Proving the ground-state spin of a C₈H₆ cation with two squares as a site energy varies

The neutral parent is C₈H₆, with the SMILES [CH2]C1=C2C(=C1)C=C2[CH2]. Its eight carbons, numbered in that order, have one π orbital each, and the nine bonds are 1–2–3–4–5, 6–7–8, 2–5, 3–7 and 4–6. The Hamiltonian is H = −t Σ hᵢⱼ + U Σ nᵢ↑nᵢ↓, where hᵢⱼ = Σσ (c†ᵢσ cⱼσ + h.c.) hops along a bond. Here t = 1 and U = 2, so energies are in units of t.

Let H(λ) be this Hamiltonian with the energy of atom 4 raised by λ. E(S) is the finite model's lowest energy with seven electrons and total spin S. Which spin is lowest at each point of 1.5 ≤ λ ≤ 5?

Lower bounds are rounded down, intervals where the spin is proved are rounded inwards, and those that contain a crossing outwards. Percentages come from the printed intervals.

Values on a grid prove nothing in between, but each E is a minimum of functions linear in λ, and so is concave. It therefore lies above the chord through any two lower bounds, between their points, and below the straight line ⟨H(λ)⟩ of any one trial state, whose slope is that state's occupation of the shifted sites. The lower bounds below come from verified Cholesky factorizations (the numbers of multiplets are 2352 for S = 1/2 and 1344 for S = 3/2; 17 s in all), and the lines from the lowest state at each point, rounded upwards.

λ | E(1/2) ≥ | line above E(1/2) | E(3/2) ≥ | line above E(3/2) | other spins ≥
1.5 | −5.9841 | −6.7706 + 0.5244λ | −5.8367 | −6.4007 + 0.3761λ | −3.9813
2.5 | −5.5681 | −6.3715 + 0.3215λ | −5.5364 | −6.1272 + 0.2364λ | −3.5518
2.9 | −5.4515 | −6.2161 + 0.2637λ | −5.4498 | −6.0246 + 0.1983λ | −3.4651
3 | −5.4258 | −6.1792 + 0.2512λ | −5.4303 | −6.0001 + 0.19λ | −3.4457
3.5 | −5.3140 | −6.0089 + 0.1986λ | −5.3446 | −5.8858 + 0.1547λ | −3.3597
5 | −5.0937 | −5.6324 + 0.1078λ | −5.1669 | −5.6179 + 0.0903λ | −3.1814

The lines above E(3/2) from λ = 3.5 and 5 meet at λ ≈ 4.1599, at a height of −5.2423. The nearest rival chord, under E(1/2), is at −5.2171 there and clears both ends too, so S = 3/2 on that whole interval. Between λ = 2.9 and 3, the chord under E(3/2) minus the line −6.2161 + 0.2637λ above E(1/2) goes from 0.00157 to −0.0053, which gives S = 1/2 from 2.9 up to 2.922. Between λ = 3.5 and 3, the chord under E(1/2) minus the line −5.8858 + 0.1547λ above E(3/2) goes from 0.03035 to −0.0041, which gives S = 3/2 from 3.5 down to 3.060. The points were chosen one at a time, each near the middle of a long stretch that was still open. Using every interval's chords and the lines from its two ends, they decide this much:

point added | proved | share of the range left open
1.5 and 5 | S = 1/2 on (1.5, 1.94); S = 3/2 on (4.56, 5) | 75%
3 | S = 1/2 on (1.5, 2.08); S = 3/2 on (2.98, 3.17) and (4.05, 5) | 51%
2.5 | S = 1/2 on (1.5, 2.87); S = 3/2 on (2.96, 3.17) and (4.05, 5) | 28%
3.5 | S = 1/2 on (1.5, 2.87); S = 3/2 on (2.96, 5) | 2.6%
2.9 | S = 1/2 on (1.5, 2.922); S = 3/2 on (2.934, 5) | 0.34%

The doublet and the quartet cross somewhere in 2.922 ≤ λ ≤ 2.934. At λ = 2.9 their lines' slopes are 0.2637 and 0.1983, so raising λ favours the quartet.